Thermal correlation of the spin-½ XY ferromagnet in a field on the diamond lattice at T = 8

The infinite diamond lattice has sites A and B in each cell (x,y,z). The bonds are A–B, A–B(−1,0,0), A–B(0,−1,0), A–B(0,0,−1) and their translates, where a bare letter means cell 0. Each site has Pauli matrices X, Y, Z, and H is the sum of −XᵢXⱼ − YᵢYⱼ over bonds and −2 Zᵢ over sites. Bound ⟨X₁X₂⟩, where spin 1 is on A and spin 2 is on B, in any equilibrium state at temperature T = 8 that has all of H's symmetries.

Bounds are rounded outwards (lower ones down, upper ones up), unless marked "about". Gaps come from the printed numbers.

In equilibrium no local operator a can lower the free energy, which gives the energy–entropy balance ⟨a†[H,a]⟩/T ≥ ⟨a†a⟩ ln(⟨a†a⟩/⟨aa†⟩). The right side is convex, and so at least its tangent (1 + t)⟨a†a⟩ − c⟨aa†⟩ whenever c ≥ eᵗ.

Number the nearby sites 3 = B(−1,0,0), 4 = B(0,−1,0), 5 = B(0,0,−1), 6 = A(1,0,0), 7 = A(0,1,0), 8 = A(0,0,1). Then [H, X₁] = 2iZ₁Y₂ + 2iZ₁Y₃ + 2iZ₁Y₄ + 2iZ₁Y₅ − 4iY₁ and [H, Z₁] = 2iY₁X₂ − 2iX₁Y₂ + 2iY₁X₃ − 2iX₁Y₃ + 2iY₁X₄ − 2iX₁Y₄ + 2iY₁X₅ − 2iX₁Y₅, and so on. Symmetry, with complex conjugation, reduces the averages needed below to m₁ = ⟨X₁X₂⟩, m₂ = ⟨Z₁Z₂⟩ and m₃ = ⟨X₂X₃⟩. Each inequality is scaled to whole numbers.

For a lower bound:
a = Z₂ has ⟨a†a⟩ = 1, ⟨aa†⟩ = 1 and ⟨a†[H,a]⟩ = 16m₁, and with t = 0, c = 1 gives m₁ ≥ 0.
So m₁ ≥ 0.

For an upper bound:
a = X₁X₂ + Y₁Y₂ + Z₁Z₂ has ⟨a†a⟩ = 3 − 4m₁ − 2m₂, ⟨aa†⟩ = 3 − 4m₁ − 2m₂ and ⟨a†[H,a]⟩ = 48m₁ − 48m₃, and with t = 0, c = 1 gives m₁ − m₃ ≥ 0.
a = X₂ + X₁Z₂ + iY₁ + iZ₁Y₂ has ⟨a†a⟩ = 4 − 4m₂, ⟨aa†⟩ = 4 + 4m₂ and ⟨a†[H,a]⟩ = 32m₁, and with t = 1/4, c = 9/7 gives 1 + 28m₁ + 71m₂ ≥ 0.
a = Z₂ + iX₁Y₂ − iY₁X₂ − Z₁ has ⟨a†a⟩ = 4 + 8m₁ − 4m₂, ⟨aa†⟩ = 4 − 8m₁ − 4m₂ and ⟨a†[H,a]⟩ = 16 + 80m₁ − 16m₂ + 48m₃, and with t = 1, c = 11/4 gives 5 − 28m₁ − 5m₂ + 6m₃ ≥ 0.
Added with weights 82, 1, 14, these make 71 − 282m₁ + m₂ + 2m₃ ≥ 0. As no m exceeds 1 in size, m₁ ≤ 37/141, about 0.262.

Imposing this for every a on k connected sites, at 12 equally spaced t up to ±1.1, with stationarity and positive density matrices on k + 1 sites, is a semidefinite program. Gaps are relative to the last interval's midpoint, 0.136.
k | shapes of k sites | unknown averages | m₁ ≥ | m₁ ≤ | gap | time
1 | 1 | 3 | −0.001 | 1.000 | 736% | 0.1 s
2 | 1 | 8 | 0.063 | 0.248 | 136% | 0.1 s
3 | 1 | 45 | 0.077 | 0.195 | 87% | 1 s

At k = 3, the range is [−0.641, 0.641] without the balance inequalities, [0.075, 0.522] with only the negative t, [0.065, 0.196] with only the positive t, and [0.075, 0.199] with four t up to ±0.9. Leaving out stationarity changes neither end by as much as 0.001. At other temperatures, with the t spaced to suit, it is [0.028, 0.035] at T = 32, [0.050, 0.078] at T = 16, [0.096, 0.434] at T = 4 and [0.092, 0.615] at T = 2.